Closed-walk bounds for the Γ-matrix Kitaev model on the line graph of the sodalite net, K = (3, 1)

Eight-level systems, each with seven anticommuting Hermitian matrices Γ that square to 1, sit on the infinite line graph of the sodalite net (a site on each of its bonds, with two sites joined if those bonds meet). Its 3D cell has twelve sites (A1 to A12), and A6(1,0,0) is A6 shifted by (1,0,0) cells. Each cell's 36 bonds form two symmetry classes:
class 1, K₁ = 3: A1–A3, A1–A5, A1–A6, A1–A10, A2–A3, A2–A7, A2–A10, A2–A11, A3–A6(1,0,0), A3–A7(0,−1,0), A4–A7, A4–A8, A4–A9, A4–A11, A5–A9(0,−1,0), A5–A10(0,0,1), A5–A12, A6–A8(−1,−1,−1), A6–A12, A7–A8(0,0,−1), A8–A12, A9–A11(−1,0,0), A9–A12, A10–A11(−1,−1,−1) (making a connected net)
class 2, K₂ = 1: A1–A2, A1–A12, A2–A4, A3–A8(0,−1,−1), A3–A10, A4–A12, A5–A6, A5–A11(−1,−1,0), A6–A7(−1,−1,0), A7–A11, A8–A9, A9–A10(0,1,1) (making squares)
A site uses a different Γ for each of its bonds in H = Σ K ΓᵢΓⱼ. Bound the ground-state energy per site, e, without assuming a flux sector.

Bounds are rounded outwards (lower ones down, upper ones up). Gaps come from the printed bounds.

Kitaev's mapping turns H into free Majorana fermions with conserved bond signs uᵢⱼ = −uⱼᵢ = ±1. For the best signs, e = −⟨|ε|⟩/2, averaged over the eigenvalues ε of Mᵢⱼ = iKuᵢⱼ. Row sums show |ε| ≤ 14. The moments μₙ = ⟨εⁿ⟩ count closed walks, and odd loops cancel against their reverses. Let w₁, w₂, w₃ be the mean product of iu around these loops, from −1 (π flux) to 1:
w₁: A1–A3–A2–A10, six squares a cell
w₂: A1–A2–A10–A3, twelve squares a cell
w₃: A1–A2–A4–A12, three squares a cell
With ΣK² = 38 at A1,
  μ₂ = 38
  μ₄ = 2562 + 324w₁ + 72w₂ + 2w₃
  μ₆ = 204896 + 55404w₁ + 12312w₂ + 444w₃ + 8964v
where −1 ≤ v ≤ 1 averages the 100 further loops a cell that 6 steps can trace.

Cauchy–Schwarz gives e ≥ −√μ₂/2 ≥ −3.0823. An even polynomial that touches t = |ε| from above at 4 and 9 uses more:
  265680 + 26365t² − 230t⁴ + t⁶ − 158184t = (t − 4)²(t − 9)²(205 + 26t + t²) ≥ 0.
Averaging gives 158184⟨|ε|⟩ ≤ 883186 − 19116w₁ − 4248w₂ − 16w₃ + 8964v, which is at most 915530, at w₁ = −1, w₂ = −1, w₃ = −1 and v = 1. So e ≥ −457765/158184 > −2.8939.

For a trial sector, take u = 1 along each bond as listed, but −1 on A1–A5, A2–A10, A4–A7, A7–A8(0,0,−1), A8–A12, A9–A11(−1,0,0), A1–A12, A3–A8(0,−1,−1) and A7–A11, repeated in every cell. Then w₁ = −1, w₂ = −1 and w₃ = 1, and this sector has μ₄ = 2168 and μ₆ = 140324. Hölder's inequality gives e ≤ −√(μ₂³/μ₄)/2 ≤ −2.5154, and polynomials under |ε| of degree 8 and 32 give −2.7314 and −2.7996. An uncertified band sum is −2.8059.

Any even polynomial above |ε| on [0, 14] bounds e from below once every loop is given its worst flux. A linear program picks one of each degree, and Sturm's theorem checks it. The last two columns describe the uncertified optimum, and like the gap they use the loop relations.
degree | loop types | e ≥ | with loop relations | relative gap to −2.7996 | touches at t | w₁, w₂, w₃
2 | 0 | −3.0823 | −3.0823 | 10% | 6.2 | –
4 | 3 | −3.0067 | −3.0067 | 7.4% | 5.8, 14.0 | −1, −1, −1
6 | 9 | −2.8905 | −2.8650 | 2.3% | 3.6, 8.2 | −1, −1, −1
8 | 41 | −2.8905 | −2.8595 | 2.1% | 3.5, 8.1, 14.0 | −1, −1, −1
10 | 271 | −2.8905 | −2.8414 | 1.5% | 3.0, 7.0, 8.8 | −0.97, −0.97, −0.96
The 3022 loop relations at degree 10 are among the linear inequalities that follow when two loops' signs fix that of a third.

The best lower bound is the table's entry for degree 10 with loop relations, from a separate polynomial that isn't printed. So −2.8414 ≤ e ≤ −2.7996. At degree 10 with the loop relations, w₁ ≥ −0.14 would force e ≥ −2.7990, so over 57% of those squares have π flux. The 0.0418 between the bounds is too wide for this energy argument to fix the sign of w₂ or w₃.